Lower bounds from spin-reflection positivity for an octagonal antiprism in the attractive Hubbard model

The 16 sites have one orbital each, and the 32 bonds are 1–2–…–16, 1–3, 1–15, 1–16, 2–4, 2–16, 3–5, 4–6, 5–7, 6–8, 7–9, 8–10, 9–11, 10–12, 11–13, 12–14, 13–15 and 14–16. The Hamiltonian is H = −t Σ hᵢⱼ + U Σ nᵢ↑nᵢ↓, where hᵢⱼ = Σσ (c†ᵢσ cⱼσ + h.c.) hops along a bond. Here t = 1 and U = −6, so energies are in units of t.

E(N) is the lowest energy of this finite lattice model with N electrons. We certify E(4) and its even neighbours.

Bounds are rounded outwards (lower ones down, upper ones up), unless marked ≈. Differences and percentages come from the printed numbers, and errors marked < are rounded up.

Every multiplet of 4 electrons has a state with two of each spin. Its amplitudes form a 120×120 matrix W, indexed by the up and down occupations a and b. H acts as L(W) = TW + WT + D∘W, where T is the one-body operator for two spinless fermions, ∘ multiplies entries and D(a, b) = −6a·b. So D is minus a Gram matrix.

Replacing a Hermitian W by |W| can't raise that term and changes no other, so some lowest state has W₀ ⪰ 0 (Lieb). If W ≻ 0 and L(W) ⪰ eW, then E(4) tr(W₀W) = tr(W₀L(W)) ≥ e tr(W₀W). This matrix form of Barta's bound needs only 120×120 factorizations for 14,400 amplitudes. The one-electron levels are −4, −3.262 (twice), −1.414 (twice), 0, 0.434 (twice), 0.649 (twice), 1.414 (twice), 2 (twice) and 2.180 (twice). W = 1 has L(W) = 2T − 12, so the lowest two give e ≈ 2×(−7.262) − 12 = −26.524. The best determinant found gives −16.33498 and a converged Lanczos vector −18.47597. Errors below are measured from the latter, as shares of the correlation energy between the two, 2.14099.

The matrix exp(−βT) is a number-projected BCS state, and multiplying its entries by exp(−gD), a Gutzwiller factor, keeps it positive. With tr W² = 1 and δ = 10⁻⁷ added to the diagonal, the largest e and the Rayleigh quotient bracket E(4) (a dash is below −100):

β | g = 0 | g = 0.05 | g = 0.1 | g = 0.2 | g = 0.3
0.15 | [−21.9, −15.9] | [−22.7, −15.1] | [−23.4, −14.4] | [−24.6, −13.3] | [−25.4, −12.7]
0.3 | [−19.48, −17.75] | [−20.4, −17.2] | [−21.3, −16.4] | [−22.9, −14.7] | [−24.3, −13.5]
0.4 | [−33, −17.99] | [−19.40, −17.91] | [−20.3, −17.3] | [−22.1, −15.5] | [−23.6, −14.1]
0.7 | [–, −17.4] | [−30, −18.17] | [−18.79, −18.34] | [−20.5, −17.0] | [−22.2, −15.2]
1.5 | [–, −16.6] | [−43, −17.61] | [−26.5, −18.22] | [−22.7, −17.82] | [−22.2, −16.0]
3 | [–, −16.4] | [−54, −17.3] | [−36, −18.03] | [−26.9, −17.84] | [−24.0, −16.1]

The best lower bound here, at β = 0.7 and g = 0.1, errs by 15%, and the best upper bound, at the same point, by 6.4%. Lanczos vectors grown from W = 1 needn't be positive, so δ is tuned for their lower bounds.

steps | least eigenvalue of W | δ | E(4) ≥ | error | E(4) ≤ | error
4 | −0.003 | 0.03 | −19.24 | 36% | −18.089 | 18%
8 | 10⁻⁴ | 0.03 | −19.46 | 46% | −18.454 | 1.0%
12 | 0.002 | 0.003 | −18.77 | 14% | −18.47581 | 0.0075%
16 | 0.002 | 10⁻⁴ | −18.4820 | 0.28% | −18.47597 | <0.0005%

After 42 Lanczos steps, W's eigenvalues begin 0.569, 0.569, 0.238, 0.164 and 0.164. With δ = 10⁻⁷ it proves −18.47598 ≤ E(4) ≤ −18.47597, in 0.03 s. Other sectors go the same way.

N | size of W | free electrons | E(N) ≥ | E(N) ≤ | E(N) − E(N − 2)
2 | 16 | −8.000 | −9.3929 | −9.3928 | –
4 | 120 | −14.524 | −18.4760 | −18.4759 | [−9.0832, −9.0830]
6 | 560 | −21.048 | −27.2026 | −27.2025 | [−8.7267, −8.7265]

So at N = 4 the next pair costs 0.3563 to 0.3567 more than the last, against 0.000 for free electrons.